Local energies for a lattice exciton on an open ladder of three rungs

The bonds ⟨ij⟩ are 1–2, 1–3, 2–4, 3–4, 3–5, 4–6, 5–6. An electron hops with amplitude −t and a hole with −t′. They have energy U on the same site and V on bonded sites. Enclose the lowest eigenvalue E₀ for
  (a) t = 2 on 1–2, 5–6 and 1 elsewhere; t′ = 2; U = −2; V = −2
  (b) t = 2; t′ = 1; U = −3; V = 0
  (c) t = 2; t′ = 1; U = −2; V = 0

Bounds are rounded outwards (lower ones down, upper ones up). Percentages come from the rounded numbers as printed.

(a) Let ψ depend on the particles' sites, in the order named. No off-diagonal element is positive, so by Perron–Frobenius some ground state is nonnegative and has every symmetry. Up to the site permutations (1 5)(2 6) and (1 2)(3 4)(5 6), the amplitudes (with their weights) are ψ₁ on [1,1] (4), ψ₂ on [1,2] (4), ψ₃ on [1,3] (4), ψ₄ on [1,4] (4), ψ₅ on [1,5] (4), ψ₆ on [1,6] (4), ψ₇ on [3,1] (4), ψ₈ on [3,2] (4), ψ₉ on [3,3] (2), ψ₁₀ on [3,4] (2). The weight w counts the configurations that share an amplitude. H is symmetric for the squared norm Σ wψ², and ⟨H⟩ = Σ wψ(Hψ)/Σ wψ². On the amplitudes, H acts as
  (Hψ)₁ = −2ψ₁ − 4ψ₂ − 2ψ₃ − ψ₇
  (Hψ)₂ = −4ψ₁ − 2ψ₂ − 2ψ₄ − ψ₈
  (Hψ)₃ = −2ψ₁ − 2ψ₃ − 4ψ₄ − 2ψ₅ − ψ₉
  (Hψ)₄ = −2ψ₂ − 4ψ₃ − 2ψ₆ − ψ₁₀
  (Hψ)₅ = −2ψ₃ − 4ψ₆ − ψ₇
  (Hψ)₆ = −2ψ₄ − 4ψ₅ − ψ₈
  (Hψ)₇ = −ψ₁ − ψ₅ − 2ψ₇ − 3ψ₈ − 2ψ₉
  (Hψ)₈ = −ψ₂ − ψ₆ − 3ψ₇ − 2ψ₁₀
  (Hψ)₉ = −2ψ₃ − 4ψ₇ − 2ψ₉ − 3ψ₁₀
  (Hψ)₁₀ = −2ψ₄ − 4ψ₈ − 3ψ₉ − 2ψ₁₀
The row sums are −9, −9, −11, −9, −7, −7, −9, −7, −11, −11, so E₀ ≥ −11 (Gershgorin).

For any positive ψ, the lowest level is a weighted average of the entry-by-entry ratios Hψ/ψ, as the overlap of ψ with that nonnegative ground state shows. So the least ratio is a lower bound (Barta), while ⟨H⟩ is an upper bound. ψ = (4, 4, 5, 4, 3, 3, 4, 3, 6, 5) gives Hψ = (−38, −35, −46, −39, −26, −23, −36, −29, −53, −48), with ratios of about −9.5, −8.75, −9.2, −9.75, −8.67, −7.67, −9, −9.67, −8.83, −9.6. The least gives E₀ ≥ −39/4 = −9.75, and ⟨H⟩ = (−608 − 560 − 920 − 624 − 312 − 276 − 576 − 348 − 636 − 480)/(64 + 64 + 100 + 64 + 36 + 36 + 64 + 36 + 72 + 50) = −2670/293 ≤ −9.1126.

ψ = (13, 12, 16, 13, 9, 8, 12, 10, 18, 17) gives Hψ = (−118, −112, −146, −121, −76, −72, −112, −90, −167, −154), with ratios of about −9.08, −9.33, −9.125, −9.31, −8.44, −9, −9.33, −9, −9.28, −9.06. The least gives E₀ ≥ −28/3 ≥ −9.3334, and ⟨H⟩ = (−6136 − 5376 − 9344 − 6292 − 2736 − 2304 − 5376 − 3600 − 6012 − 5236)/(676 + 576 + 1024 + 676 + 324 + 256 + 576 + 400 + 648 + 578) ≤ −9.1405.

Hence −9.3334 ≤ E₀ ≤ −9.1405, a gap of 2.7% of the trial energy's depth below the best unsymmetrized configuration (at −2). Numerically (uncertified) E₀ ≈ −9.1467, so the lower bound has 97% of the slack.

(b) Now
  (Hψ)₁ = −3ψ₁ − 3ψ₂ − ψ₃ − 2ψ₇
  (Hψ)₂ = −3ψ₁ − ψ₄ − 2ψ₈
  (Hψ)₃ = −ψ₁ − 3ψ₄ − ψ₅ − 2ψ₉
  (Hψ)₄ = −ψ₂ − 3ψ₃ − ψ₆ − 2ψ₁₀
  (Hψ)₅ = −ψ₃ − 3ψ₆ − 2ψ₇
  (Hψ)₆ = −ψ₄ − 3ψ₅ − 2ψ₈
  (Hψ)₇ = −2ψ₁ − 2ψ₅ − 3ψ₈ − ψ₉
  (Hψ)₈ = −2ψ₂ − 2ψ₆ − 3ψ₇ − ψ₁₀
  (Hψ)₉ = −4ψ₃ − 2ψ₇ − 3ψ₉ − 3ψ₁₀
  (Hψ)₁₀ = −4ψ₄ − 2ψ₈ − 3ψ₉
The row sums are −9, −6, −7, −7, −6, −6, −8, −8, −12, −9, so E₀ ≥ −12.

ψ = (1, 1, 1, 1, 1, 1, 1, 1, 2, 2) gives Hψ = (−9, −6, −9, −9, −6, −6, −9, −9, −18, −12), with ratios −9, −6, −9, −9, −6, −6, −9, −9, −9, −6. The least gives E₀ ≥ −9, and ⟨H⟩ = (−36 − 24 − 36 − 36 − 24 − 24 − 36 − 36 − 72 − 48)/(4 + 4 + 4 + 4 + 4 + 4 + 4 + 4 + 8 + 8) = −31/4 = −7.75.

ψ = (8, 6, 8, 7, 5, 5, 8, 7, 16, 11) gives Hψ = (−66, −45, −66, −57, −39, −36, −63, −57, −129, −90), with ratios of about −8.25, −7.5, −8.25, −8.14, −7.8, −7.2, −7.875, −8.14, −8.06, −8.18. The least gives E₀ ≥ −33/4 = −8.25, and ⟨H⟩ = (−2112 − 1080 − 2112 − 1596 − 780 − 720 − 2016 − 1596 − 4128 − 1980)/(256 + 144 + 256 + 196 + 100 + 100 + 256 + 196 + 512 + 242) = −9060/1129 ≤ −8.0248.

Hence −8.25 ≤ E₀ ≤ −8.0248, a gap of 4.5% of the trial energy's depth below the best unsymmetrized configuration (at −3). Numerically E₀ ≈ −8.0361, so the lower bound has 95% of the slack.

(c) Now
  (Hψ)₁ = −2ψ₁ − 3ψ₂ − ψ₃ − 2ψ₇
  (Hψ)₂ = −3ψ₁ − ψ₄ − 2ψ₈
  (Hψ)₃ = −ψ₁ − 3ψ₄ − ψ₅ − 2ψ₉
  (Hψ)₄ = −ψ₂ − 3ψ₃ − ψ₆ − 2ψ₁₀
  (Hψ)₅ = −ψ₃ − 3ψ₆ − 2ψ₇
  (Hψ)₆ = −ψ₄ − 3ψ₅ − 2ψ₈
  (Hψ)₇ = −2ψ₁ − 2ψ₅ − 3ψ₈ − ψ₉
  (Hψ)₈ = −2ψ₂ − 2ψ₆ − 3ψ₇ − ψ₁₀
  (Hψ)₉ = −4ψ₃ − 2ψ₇ − 2ψ₉ − 3ψ₁₀
  (Hψ)₁₀ = −4ψ₄ − 2ψ₈ − 3ψ₉
The row sums are −8, −6, −7, −7, −6, −6, −8, −8, −11, −9, so E₀ ≥ −11.

ψ = (3, 3, 3, 3, 2, 2, 3, 3, 5, 4) gives Hψ = (−24, −18, −24, −22, −15, −15, −24, −23, −40, −33), with ratios of about −8, −6, −8, −7.33, −7.5, −7.5, −8, −7.67, −8, −8.25. The least gives E₀ ≥ −33/4 = −8.25, and ⟨H⟩ = (−288 − 216 − 288 − 264 − 120 − 120 − 288 − 276 − 400 − 264)/(36 + 36 + 36 + 36 + 16 + 16 + 36 + 36 + 50 + 32) = −1262/165 ≤ −7.6484.

ψ = (10, 8, 11, 10, 7, 7, 11, 10, 19, 15) gives Hψ = (−77, −60, −85, −78, −54, −51, −83, −78, −149, −117), with ratios of about −7.7, −7.5, −7.73, −7.8, −7.71, −7.29, −7.55, −7.8, −7.84, −7.8. The least gives E₀ ≥ −149/19 ≥ −7.8422, and ⟨H⟩ = (−3080 − 1920 − 3740 − 3120 − 1512 − 1428 − 3652 − 3120 − 5662 − 3510)/(400 + 256 + 484 + 400 + 196 + 196 + 484 + 400 + 722 + 450) = −7686/997 ≤ −7.7091.

Hence −7.8422 ≤ E₀ ≤ −7.7091, a gap of 2.3% of the trial energy's depth below the best unsymmetrized configuration (at −2). Numerically E₀ ≈ −7.7133, so the lower bound has 97% of the slack.